Spin conditions in density-matrix bounds: cyclopropenethione (C₃H₂S) with C2–H1 at 2.2 Å, (6e, 6o)

The model geometry is planar C2v, with these bond lengths in Å: C1–S 1.62; C1–C2, C1–C3 1.43; C2–C3 1.33; C2–H1, C3–H2 1.09. Angle: H1–C2–C1 151°. From there C2–H1 is set to 2.2 Å, the pieces moving rigidly. H is the Coulomb Hamiltonian of 6 electrons in the 6 natural orbitals of a CASSCF/cc-pVDZ solution, averaged equally over ³A′ and ¹A′, with 15 inner orbitals (13 a′, 2 a″) kept full. This finite model is defined by its integrals in double precision, and its lower bounds say nothing about the continuum.

Orbitals (Cs labels; main atomic weights):
1 (a′): σ(C2–C3); C3 2p 41%, C2 2p 34%
2 (a″): π(C–C); C3 2p 44%, C2 2p 40%
3 (a′): σ(C2–H1); H1 1s 47%, C2 2p 32%
4 (a′): σ*(C2–H1); H1 1s 52%, C2 2p 24%
5 (a″): π*(C2–C3); C2 2p 52%, C3 2p 47%
6 (a′): σ*(C2–C3); C2 2p 35%, C3 2p 29%, C3 2s 17%

The determinant Φ with occupations |221100⟩ and unpaired spins up lies at −512.0294 hartree. E is H's lowest triplet eigenvalue, in millihartree (mEh) from there, and −E will be called the correlation energy. How much does each way of imposing the spin tighten the lower bound, and can the bounds order the triplet and the singlet of this H?

Energy bounds are rounded outwards (lower ones down, upper ones up). The gaps and percentages that follow come from the printed numbers.

⟨H⟩ is linear in the one- and two-electron density matrices (the moments), so its minimum under conditions that every state obeys is a lower bound, here certified in interval arithmetic. The minimizing moments are called the optimum. With annihilators a, occupations n = a†a and their total N, ⟨B†B⟩ ≥ 0 for any linear combination B of monomials aa (D), a†a† (Q) or a†a (G). For aaa (T1) or a†aa (T2), the three-electron terms cancel in ⟨B†B + BB†⟩ ≥ 0. T2′ is ⟨B†B + CC†⟩ ≥ 0, where C is of type a†aa and B adds single annihilators to it.

Full CI (93 ³A′ functions) gives a state Ψ with the leading weights |221100⟩ 0.958, |201120⟩ 0.018, |111111⟩ 0.0088, |021102⟩ 0.0042, |211110⟩ 0.0035, |212010⟩ 0.0015 and occupations 1.976, 1.945, 1.002, 1.000, 0.055, 0.020. Ψ proves E ≤ −52.450 and is numerically exact, so a lower bound's gap to that is its own slack. The lowest singlet (¹A′, led by |222000⟩ 0.798, |220200⟩ 0.161) is at most −99.611, the lowest quintet (⁵A′, led by |211110⟩ 0.987, |011112⟩ 0.0054) is at most 204.5 and the lowest septet (⁷A′, led by |111111⟩ 1.00) is at most 953.0.

With only ⟨X(N − 6)⟩ = 0, for X = 1 or a†a, every spin is admitted, so the singlet caps the bound at −99.611. ⟨X(S_z − 1)⟩ = 0 admits every S ≥ 1. ⟨S²⟩ = 2 on spin-averaged moments admits mixtures, such as 2/3 singlet and 1/3 quintet (2/3×0 + 1/3×6 = 2). Those trial states give 2/3×(−99.611) + 1/3×204.5 ≈ 1.8, which is above E, so this mixture does no harm. One can also fix ⟨S²⟩ together with any S_z of the triplet. In the top component, S_z = 1, which is Ψ's and has 4 ↑ and 2 ↓ electrons, ⟨S₋S₊⟩ = 2 − 1×2 = 0, so ⟨XS₊⟩ = 0 as well.

Lower bounds on E, with gaps over the correlation energy:
imposed | moments | DQG | DQG+T1 | DQG+T1+T2′ | seconds | ⟨S²⟩ at DQG
no spin | 204 | −105.1 (100%) | −101.3 (93%) | −100.0 (91%) | 0.2/0.3/1.1 | 0.01
S², averaged | 204 | −60.37 (15%) | −54.134 (3.2%) | −52.976 (1.0%) | 0.2/0.3/1.2 | 2.00
S_z = 1 alone | 500 | −54.122 (3.2%) | −53.018 (1.1%) | −52.521 (0.14%) | 0.5/0.9/5.1 | 2.00
S², S_z = 0 | 500 | −60.14 (15%) | −53.908 (2.8%) | −52.913 (0.88%) | 0.4/0.9/4.3 | 2.00
S², S_z = 1, S₊ | 500 | −54.089 (3.1%) | −53.017 (1.1%) | −52.518 (0.13%) | 0.5/0.9/4.9 | 2.00

The top component closes 79% of the averaged DQG gap. In a true triplet, the projection theorem gives that component's n↑, n↓ = n/2 ± 1/2 ⟨s·S⟩ for an orbital with occupation n and spin s. At the DQG optima (uncertified):
orbital | n↑, n↓ in Ψ | top component | averaged n | averaged ⟨s·S⟩ | implied n↑, n↓
1 | 0.989, 0.987 | 0.989, 0.986 | 1.971 | 0.012 | 0.992, 0.980
2 | 0.974, 0.971 | 0.972, 0.968 | 1.925 | 0.034 | 0.980, 0.946
3 | 0.998, 0.004 | 0.998, 0.006 | 1.050 | 0.961 | 1.006, 0.045
4 | 0.997, 0.004 | 0.996, 0.004 | 0.957 | 0.962 | 0.960, −0.003
5 | 0.030, 0.025 | 0.034, 0.027 | 0.072 | 0.026 | 0.049, 0.023
6 | 0.011, 0.009 | 0.012, 0.010 | 0.024 | 0.005 | 0.015, 0.010
No triplet has n₃↑ = 1.006 or n₄↓ = −0.003.

Even in the top component, the DQG optimum violates T1, for example on orbitals 1 [σ(C2–C3)], 3 [σ(C2–H1)], 4 [σ*(C2–H1)] and 6 [σ*(C2–C3)]. Take B₁ = a₆↑a₄↑a₁↓, B₂ = a₆↑a₃↑a₁↓ and B₃ = a₆↑a₁↓a₁↑ (braces are anticommutators).
rounded mean of | Ψ | DQG
{B₁†, B₁} = n₁↓n₄↑n₆↑ + (1−n₁↓)(1−n₄↑)(1−n₆↑) = 1 − n₁↓ − n₄↑ − n₆↑ + n₁↓n₄↑ + n₁↓n₆↑ + n₄↑n₆↑ | 0.00450 | 0.00468
{B₂†, B₂} = n₁↓n₃↑n₆↑ + (1−n₁↓)(1−n₃↑)(1−n₆↑) | 0.00449 | 0.00426
{B₃†, B₃} = n₁↑n₁↓n₆↑ + (1−n₁↑)(1−n₁↓)(1−n₆↑) | 0.00123 | 0.00064
{B₁†, B₂} = [n₁↓n₆↑ − (1−n₁↓)(1−n₆↑)]a†₄↑a₃↑ = −(1 − n₁↓ − n₆↑)a†₄↑a₃↑ | 0.00033 | 0.00000
{B₁†, B₃} = −[n₁↓n₆↑ − (1−n₁↓)(1−n₆↑)]a†₄↑a₁↑ = (1 − n₁↓ − n₆↑)a†₄↑a₁↑ | 0.00135 | 0.00172
{B₂†, B₃} = −[n₁↓n₆↑ − (1−n₁↓)(1−n₆↑)]a†₃↑a₁↑ = (1 − n₁↓ − n₆↑)a†₃↑a₁↑ | −0.00131 | −0.00166
For B = B₁ − B₂ − 2B₃, the last column gives ⟨B†B + BB†⟩ = 0.00468 + 0.00426 + 4×0.00064 − 2×0.00000 − 4×0.00172 − 4×0.00166 = −0.00202, against 0.00261 in Ψ. Alone, this 3×3 block gives E ≥ −54.069, closing 1.2% of the gap.

There too, the DQG optimum violates T2, for example on orbitals 1 [σ(C2–C3)], 5 [π*(C2–C3)] and 6 [σ*(C2–C3)]. Take B₁ = a†₅↑a₆↓a₁↑ and B₂ = a†₅↓a₆↓a₁↓.
rounded mean of | Ψ | DQG
{B₁†, B₁} = n₁↑(1−n₅↑)n₆↓ + (1−n₁↑)n₅↑(1−n₆↓) = n₅↑ − n₁↑n₅↑ + n₁↑n₆↓ − n₅↑n₆↓ | 0.00323 | 0.00261
{B₂†, B₂} = n₁↓(1−n₅↓)n₆↓ + (1−n₁↓)n₅↓(1−n₆↓) | 0.00203 | 0.00166
{B₁†, B₂} = −[n₆↓ + (1−n₆↓)]a†₁↑a†₅↓a₅↑a₁↓ = −a†₁↑a†₅↓a₅↑a₁↓ | −0.00181 | −0.00248
In the last column the cross term's size exceeds the Cauchy–Schwarz limit √(0.00261×0.00166) = 0.00208. For B = B₁ + B₂, ⟨B†B + BB†⟩ = 0.00261 + 0.00166 − 2×0.00248 = −0.00069, against 0.00164 in Ψ. Alone, this 2×2 block gives E ≥ −54.084, closing 0.3% of the gap.

With averaged moments, the DQG optimum violates T1, for example on orbitals 2 [π(C–C)], 3 [σ(C2–H1)] and 5 [π*(C2–C3)]. For B = a₅↑a₃↓a₂↑, {B†, B} = n₂↑n₃↓n₅↑ + (1−n₂↑)(1−n₃↓)(1−n₅↑) = 1 − n₂↑ − n₃↓ − n₅↑ + n₂↑n₃↓ + n₂↑n₅↑ + n₃↓n₅↑ has the mean 0.003 in the averaged Ψ, but −0.006 in that optimum.

The singlet is bounded with averaged moments and ⟨S²⟩ = 0. With the top component's bounds and the two trial energies, that encloses its height above the triplet.
conditions | singlet ≥ | at least | at most
DQG | −104.85 | −104.85 − (−52.450) = −52.400 | −99.611 − (−54.089) = −45.522
DQG+T1 | −101.105 | −101.105 − (−52.450) = −48.655 | −99.611 − (−53.017) = −46.594
DQG+T1+T2′ | −99.906 | −99.906 − (−52.450) = −47.456 | −99.611 − (−52.518) = −47.093
DQG proves that the singlet is the lower of the two in these orbitals, and the last rung pins the splitting to a width of 0.363, or 0.77% of the trial energies' difference.